An acceptor in a spherical valence band under uniaxial strain

The Luttinger parameters are γ₁ = 1 and γ₂ = γ₃ = 0.4. With spin-3/2 matrices J, in effective atomic units, H = p² − 0.4(p·J)² + 0.25J_z² − 1/r. Enclose E, the lowest level with F_z = L_z + J_z = 3/2 and even parity, in the 3D continuum.

Bounds are rounded outwards (lower ones down, upper ones up), and each ε up to which W ≥ 0 is proved is rounded down. Gaps and percentages come from the printed numbers.

The bands' inverse masses are 0.2 and 1.8. At p = 0 the states J_z = 3/2, 1/2, −1/2, −3/2 have energies 0.5625, 0.0625, 0.0625 and 0.5625, so the lowest edge is E₀ = 0.0625. The kinetic energy is ½p·Gp for a 12×12 matrix G, whose symmetric choice has eigenvalues −0.6 (×4), 1.4 (×6) and 3 (×2). The momenta commute, so 0.8iε_abc J_c can be added to G_ab for free, which makes them 0.2 (×10) and 5 (×2).

The kinetic energy is at least 0.1p², and the sector's lowest Coulomb level has n = 1, so E ≥ −1/(2·0.2·1²) + 0.0625 ≥ −2.4375. From above, the trial function e^(−λr) with nℓ, m, spin = 1s, 0, 3/2 has ⟨H⟩ = 0.5λ² − λ + 0.5625, and λ = 1 gives E ≤ 0.0625.

To prove E ≥ ε, show that H − ε has no negative eigenvalue. For a share t of the kinetic energy, write H − ε = [t(p² + λ²)/2 − 1/r] + W. The bracket is diagonal in the Sturmians, which are Coulomb functions with the common exponent λ and ⟨1/r⟩ = 1. Its entries are tλn − 1, with n = radial nodes + ℓ + 1, so only the first few are negative. W is a sum of squares ‖Xψ‖². Projecting each Xψ on a few Sturmians can only lower it, and leaves a finite matrix (Bazley–Fox).

Take t = 0.19, λ = 3.9 and ε = −1.3825, so that W = ½p·(G − 0.19)p + diag(0.50005, 0.00005, 0.00005, 0.50005). Drop the last term, which is positive. Let c₁ to c₁₀ be ψ's coefficients on (nℓ, m, spin) = (1s, 0, 3/2), (2s, 0, 3/2), (3s, 0, 3/2), (3d, 2, −1/2), (3d, 1, 1/2), (3d, 0, 3/2), (4s, 0, 3/2), (4d, 2, −1/2), (4d, 1, 1/2), (4d, 0, 3/2). The bracket is nonnegative on all others, and on these it gives
  −0.259c₁² + 0.482c₂² + 1.223c₃² + 1.223c₄² + 1.223c₅² + 1.223c₆² + 1.964c₇² + 1.964c₈² + 1.964c₉² + 1.964c₁₀².
Projected on n ≤ 3, the term in p·(G − t)p adds
  1.422(c₁ + (√2/3)c₂ − (√3/3)c₃ + 1.140c₄ − 1.140c₅ + (80√6/243)c₆ − (1/3)c₇ + 0.4656c₈ − 0.4656c₉ + 0.3292c₁₀)²
  + 1.580(c₂ − (√2/2)c₇ + (80/81)c₈ − (80/81)c₉ + (40√2/81)c₁₀)²
  + 0.04651(c₄ − 0.4969c₅ + 0.3514c₆ + (√6/6)c₈ − 0.2029c₉ + 0.1434c₁₀)²
  + 0.03503(c₅ − 0.2347c₆ + (√6/6)c₉ − 0.09583c₁₀)²
  + 0.02728(c₆ + (√6/6)c₁₀)²
  + 0.03876(c₈ − 0.4969c₉ + 0.3514c₁₀)²
  + 0.02919(c₉ − 0.2347c₁₀)²
  + 0.02274(c₁₀)².
The sum has the diagonal 1.16, 2.38, 1.70, 3.12, 3.12, 2.18, 2.91, 3.86, 3.86, 2.92. Eliminating c₁₀ down to c₁ gives the pivots 2.92, 3.26, 2.76, 2.25, 2.07, 2.23, 1.80, 1.32, 0.970, 0.020. With no negative pivots, E ≥ −1.3825.

Now every square is projected on n ≤ N + 1 and ℓ ≤ max ℓ + 1. The upper bound is Rayleigh–Ritz's on n ≤ N, with its own λ, and both are checked in interval arithmetic.
N | max ℓ | functions | λ | t | lower | upper | gap/binding | seconds, given λ
1 | 0 | 1 | 3.5 | 0.19 | −1.11 | 0.07 | 1.3 | 0.1
2 | 1 | 2 | 3 | 0.198 | −1.00 | 0.07 | 1.2 | 0.09
3 | 2 | 6 | 3 | 0.198 | −0.910 | −0.803 | 0.12 | 0.1
5 | 4 | 18 | 3 | 0.198 | −0.880 | −0.851 | 0.031 | 0.2
7 | 5 | 34 | 3 | 0.198 | −0.8707 | −0.8593 | 0.012 | 0.2
10 | 6 | 74 | 3 | 0.198 | −0.8664 | −0.8621 | 0.0046 | 0.2
14 | 7 | 122 | 3 | 0.198 | −0.8646 | −0.86301 | 0.0017 | 0.3
20 | 8 | 242 | 3 | 0.198 | −0.86376 | −0.86319 | 6.2e-4 | 0.5
28 | 10 | 442 | 3 | 0.198 | −0.86346 | −0.86324 | 2.4e-4 | 1
36 | 12 | 698 | 3 | 0.198 | −0.86336 | −0.86325 | 1.2e-4 | 3
The binding energy obeys 0.92575 ≤ E₀ − E ≤ 0.92586, and relative gaps use its lower end. The earlier lower bounds fall short of the best upper one by 170% (heaviest mass) and 56% (the worked projection).

Keeping only the lowest angular momenta, at N = 20 and the same λ, with t searched afresh:
max ℓ | its weight in ψ at N = 36 (uncertified) | lower | upper
0 | 0.6530 | −0.929 | 0.07
2 | 0.3461 | −0.86390 | −0.8604
4 | 8.4e-4 | −0.86377 | −0.86319
6 | 1.8e-6 | −0.86376 | −0.86319

At N = 20 and λ = 3, a small t leaves more Sturmians with tλn < 1, and a large t makes W ≥ 0 fail sooner:
t | 1/(tλ) | W ≥ 0 is proved up to ε = | lower
0.02 | 16.7 | −0.0275 | none found
0.05 | 6.67 | −0.1625 | −0.8707
0.1 | 3.33 | −0.3875 | −0.8657
0.19 | 1.75 | −0.7925 | −0.86385
0.198 | 1.68 | −0.8285 | −0.86376

The best Ritz function's moments (uncertified), with the first trial's in brackets, are ⟨1/r⟩ ≈ 2.54 (1.00), ⟨r⟩ ≈ 0.668 (1.50), ⟨p²⟩ ≈ 11.7 (1.00), ⟨J_z⟩ ≈ 1.03 (1.50) and ⟨J_z²⟩ ≈ 1.64 (2.25).

Other levels, bounded the same way:
sector | level | lower | upper | level − E ≥ | ≤
F_z = 1/2, even | 1 | −1.11980 | −1.11955 | −0.25655 | −0.25619
F_z = 3/2, odd | 1 | −0.29925 | −0.29922 | 0.56400 | 0.56414
F_z = 1/2, odd | 1 | −0.34561 | −0.34559 | 0.51764 | 0.51777

Varying the coefficient of J_z²:
coefficient of J_z² | E₀ | binding at least | at most
0 | 0 | 1.29009 | 1.29023
0.125 | 0.03125 | 1.10364 | 1.10384
0.25 | 0.0625 | 0.92575 | 0.92586
0.5 | 0.125 | 0.60062 | 0.60106
1 | 0.25 | 0.1335 | 0.1352